Lattice gas on a chain with the infinite-range repulsion 36/r², altered at short range

Each site of an infinite chain holds at most one classical particle, and every pair at distance r costs V(r) = 36/r², except that V(4) = 9. Bound the least energy per site, E₀, over all configurations of density θ = 1/5, 4/11, 7/11 or 7/10.

Bounds, including those on the terms of a sum, are rounded outwards (lower ones down, upper ones up). Gaps come from the printed bounds.

Number the particles along the chain. The distance from one to its k-th successor is an integer with mean k/θ. If a potential U is convex, Jensen's inequality says that it costs least when that distance takes only the two nearest integers. Summing over k gives Hubbard's lower bound.

Here V = 36, 9, 4, 9, 36/25, 1, … is not convex, as its second difference is −314/25 at r = 4. The greatest convex U below V differs from it in U(4) = 68/25.

Another bound treats distances below R exactly, by a linear program over the frequencies of R-site windows. The positive tail can be dropped, or kept as a convex potential by extending it linearly inwards. For R = 5 the extension is 16/5, 69/25, 58/25 and 47/25 at r = 1, 2, 3 and 4, which leaves 164/5, 156/25, 42/25 and 178/25 for the windows. Hubbard's bound on the convex part is then added to theirs.

At θ = 1/5, k = 1 costs at least U(5) = 1.44 per particle. Each further step in k adds 5 to the distances, and all those terms add at least 0.92870. The sum, times θ, gives E₀ ≥ 0.47374. Particles at ⌊k/θ⌋ repeat 10000 and have just these distances, at all of which U = V, so they are a ground state, and the same series, rounded up, gives E₀ ≤ 0.47375.

At θ = 4/11, k = 1 to 4 cost at least (U(2) + 3U(3))/4 = 5.25, (U(5) + U(6))/2 = 1.22, (3U(8) + U(9))/4 ≥ 0.53298 and U(11) ≥ 0.29752 per particle. Each further 4 in k adds 11 to the distances, and all those terms add at least 1.05485. The sum, times θ, gives E₀ ≥ 3.0383. Particles at ⌊k/θ⌋ repeat 10100100100 and have just these distances, at all of which U = V, so they are a ground state, and the same series, rounded up, gives E₀ ≤ 3.0384.

At θ = 7/11, k = 1 to 7 cost at least (3U(1) + 4U(2))/7 ≥ 20.5714, (6U(3) + U(4))/7 ≥ 3.8171, (2U(4) + 5U(5))/7 ≥ 1.8057, (5U(6) + 2U(7))/7 ≥ 0.9241, (U(7) + 6U(8))/7 ≥ 0.5870, (4U(9) + 3U(10))/7 ≥ 0.4082 and U(11) ≥ 0.2975 per particle. Each further 7 in k adds 11 to the distances, and all those terms add at least 1.9435. The sum, times θ, gives E₀ ≥ 19.316. The most even pattern, 11011011010 repeated, has E ≤ 21.030. No period of up to 18 sites does better. So Hubbard's bound leaves a gap of 8.2% of that energy. The table gives the lower bounds from windows, with their gaps.

R | tail dropped | tail kept
5 | 17.727 (16%) | 21.029 (0.0048%)
6 | 18.381 (13%) | 21.029 (0.0048%)
8 | 19.036 (9.5%) | 21.029 (0.0048%)
10 | 19.505 (7.3%) | 21.029 (0.0048%)

So 21.029 ≤ E₀ ≤ 21.030, which meet to within rounding.

At θ = 7/10, k = 1 to 7 cost at least (4U(1) + 3U(2))/7 ≥ 24.42857, (U(2) + 6U(3))/7 ≥ 4.71428, (5U(4) + 2U(5))/7 ≥ 2.35428, (2U(5) + 5U(6))/7 ≥ 1.12571, (6U(7) + U(8))/7 ≥ 0.71009, (3U(8) + 4U(9))/7 ≥ 0.49503 and U(10) = 0.36 per particle. Each further 7 in k adds 10 to the distances, and all those terms add at least 2.35234. The sum, times θ, gives E₀ ≥ 25.578. The most even pattern, 1110110110 repeated, has E ≤ 28.719. Domains that repeat 110 on 3/20 and 11110110110110110 on 17/20 of the chain do better, with E ≤ 28.106. So Hubbard's bound leaves a gap of 9.0%.

R | tail dropped | tail kept
5 | 24.200 (14%) | 28.090 (0.057%)
6 | 24.842 (12%) | 28.090 (0.057%)
8 | 25.741 (8.4%) | 28.099 (0.025%)
10 | 26.267 (6.5%) | 28.102 (0.014%)

So 28.102 ≤ E₀ ≤ 28.106.

The linear programs took 0.4 s.